Ground-state phase diagram of the Ising model on the hcp lattice

The infinite hcp lattice consists of the integer points (x, y, z) with x − y ≡ 0 mod 3 for even z and x − y ≡ 1 mod 3 for odd z, with metric R² = x² + xy + y² + 2z². Each site has a spin σ = ±1, and H = Σ J σᵢσⱼ + Σ Y σᵢσⱼσₖσₗ, counting each pair once, with couplings labelled by symmetry class. Y acts on every image of the regular tetrahedron (2,−1,0), (0,0,0), (1,1,0), (1,0,1) (2 per site).

class | R² | example | pairs per site
1 | 3 | (0,0,0) to (1,1,0), Δz = 0 | 3
1′ | 3 | (0,0,0) to (1,0,1), Δz = ±1 | 3
2 | 6 | (0,0,0) to (0,2,1) | 3

Bound the ground-state energy per site, E₀, for all real J₁, J₁′, J₂ and Y.

With spatial averages C = ⟨σᵢσⱼ⟩ and U = ⟨σᵢσⱼσₖσₗ⟩, the energy per site is E = 3J₁C₁ + 3J₁′C₁′ + 3J₂C₂ + 2YU. An inequality that holds in every state of a small cluster can be averaged over all the cluster's symmetry images. That makes it a linear constraint on these moments in any configuration, periodic or not. Below, a, b, c, … are the values on a cluster's sites, in order, and brackets give the classes of their pairs.

On the right triangle a (0,0,0), b (1,1,0), c (0,2,1) [ab in class 1; bc in 1′; ac in 2], ⟨(a−b+c)²⟩ = 3 − 2C₁ − 2C₁′ + 2C₂ ≥ 1, as the sum is odd, so L₁ = 1 − C₁ − C₁′ + C₂ ≥ 0.
On the sites of L₁, (b+c−a)² ≥ 1 gives L₂ = 1 − C₁ + C₁′ − C₂ ≥ 0.
On the regular tetrahedron a (2,−1,0), b (0,0,0), c (1,1,0), d (1,0,1), add these lines, whose means follow the arrows:
  −(ab + ac + bc) → −3C₁
  −(ad + bd + cd) → −3C₁′
  3abcd → 3U
Over 2⁴ states the least sum is −3, so L₃ = 1 − C₁ − C₁′ + U ≥ 0.
On the sites of L₃, add:
  −(ab + ac + bc) → −3C₁
  ad + bd + cd → 3C₁′
  −3abcd → −3U
Over 2⁴ states the least sum is −3, so L₄ = 1 − C₁ + C₁′ − U ≥ 0.
On the regular tetrahedron a (2,−1,0), b (0,0,0), c (1,1,0), d (1,0,1) [ab, ac, bc in 1; ad, bd, cd in 1′; abcd in U], ⟨(1−a)(1−b)(1−c)(1+d) + (1+a)(1+b)(1+c)(1−d)⟩ = 2 + 6C₁ − 6C₁′ − 2U, so L₅ = 1 + 3C₁ − 3C₁′ − U ≥ 0.
On the sites of L₅, ⟨(1−a)(1−b)(1−c)(1−d) + (1+a)(1+b)(1+c)(1+d)⟩ = 2 + 6C₁ + 6C₁′ + 2U, so L₆ = 1 + 3C₁ + 3C₁′ + U ≥ 0.
On a (0,0,0), b (1,1,0), c (−1,2,0), d (1,0,1), e (0,2,1) [ab, ac, bc, de in 1; ad, bd, be, ce in 1′; ae, cd in 2], ⟨(a+b+c−d−e)²⟩ = 5 + 8C₁ − 8C₁′ − 4C₂ ≥ 1, so L₇ = 1 + 2C₁ − 2C₁′ − C₂ ≥ 0.
On the sites of L₇, ⟨(a+b+c+d+e)²⟩ = 5 + 8C₁ + 8C₁′ + 4C₂ ≥ 1, so L₈ = 1 + 2C₁ + 2C₁′ + C₂ ≥ 0.

These enclose a polytope with 8 vertices. As E is linear, its least value at a vertex bounds E₀ from below.

vertex | k with Lₖ = 0 | C₁ | C₁′ | C₂ | U | E
I | 1, 2, 3, 4, 5, 7 | 1 | 1 | 1 | 1 | 3J₁ + 3J₁′ + 3J₂ + 2Y
II | 1, 2, 3, 4, 6, 8 | 1 | −1 | −1 | −1 | 3J₁ − 3J₁′ − 3J₂ − 2Y
III | 1, 3, 5, 6, 8 | −1/3 | 1/3 | −1 | −1 | J₁′ − J₁ − 3J₂ − 2Y
IV | 2, 4, 5, 6, 7 | −1/3 | −1/3 | 1 | 1 | 3J₂ + 2Y − J₁ − J₁′
V | 2, 3, 6, 7 | 0 | 0 | 1 | −1 | 3J₂ − 2Y
VI | 1, 4, 5, 8 | 0 | 0 | −1 | 1 | 2Y − 3J₂
VII | 3, 5, 6, 7 | −1/3 | 1/3 | −1/3 | −1 | J₁′ − J₁ − J₂ − 2Y
VIII | 4, 5, 6, 8 | −1/3 | −1/3 | 1/3 | 1 | J₂ + 2Y − J₁ − J₁′

Periodic structures realize these:
I: σ = +1 everywhere.
II: σ = −1 only where z ≡ 1 mod 2 (2-site cell).
III: σ = −1 only where x + y + z ≡ 0 mod 2 (4-site cell).
IV: σ = −1 only where x + y ≡ 0 mod 2 (4-site cell, B19 order).
V: σ = −1 only at (0,0,0), (0,2,1), with periods (0,0,2), (2,2,0), (−2,4,0) (8-site cell, D0₁₉ order).
VI: σ = −1 only at (0,0,0), (1,1,0), (0,3,0), (1,0,1), with periods (0,0,2), (2,2,0), (−2,4,0) (8-site cell).
VII: σ = −1 only where y ≡ 0, 1 mod 4 (8-site cell).
VIII: σ = −1 only where y + 2z ≡ 0, 1 mod 4 (8-site cell).

As all 8 are realized, the bound is always exact. A realized vertex is a ground state wherever no adjacent vertex (in brackets) is lower, for example:
VI: J₁ + J₁′ + 2J₂ ≥ 0 (I), 3J₁ ≥ 3J₁′ + 4Y (II), J₁′ ≥ J₁ + 4Y (III), 4J₂ ≥ J₁ + J₁′ (VIII).
VII: 2J₁ + J₁′ + 2J₂ + 2Y ≥ 0 (I), J₂ ≤ 0 (III), 2J₂ + 2Y ≥ J₁′ (IV), J₁ + 4J₂ ≥ J₁′ (V).
VIII: 2J₁ ≥ J₁′ + 2J₂ + 2Y (II), J₁′ ≥ 2J₂ + 2Y (III), J₂ ≥ 0 (IV), J₁ + J₁′ ≥ 4J₂ (VI).

The last table starts from the box in which each moment has its own range, and admits the Lₖ by cluster size. It counts the region's vertices and those that a structure realizes. The searches whose results were kept took 0.09 s, with candidate clusters and inequalities already listed.

inequalities | vertices | realized | relative volume
none | 16 | 2 | 12.5
up to 3 sites | 12 | 2 | 8.31
up to 4 sites | 8 | 6 | 1.15
up to 5 sites | 8 | 8 | 1.00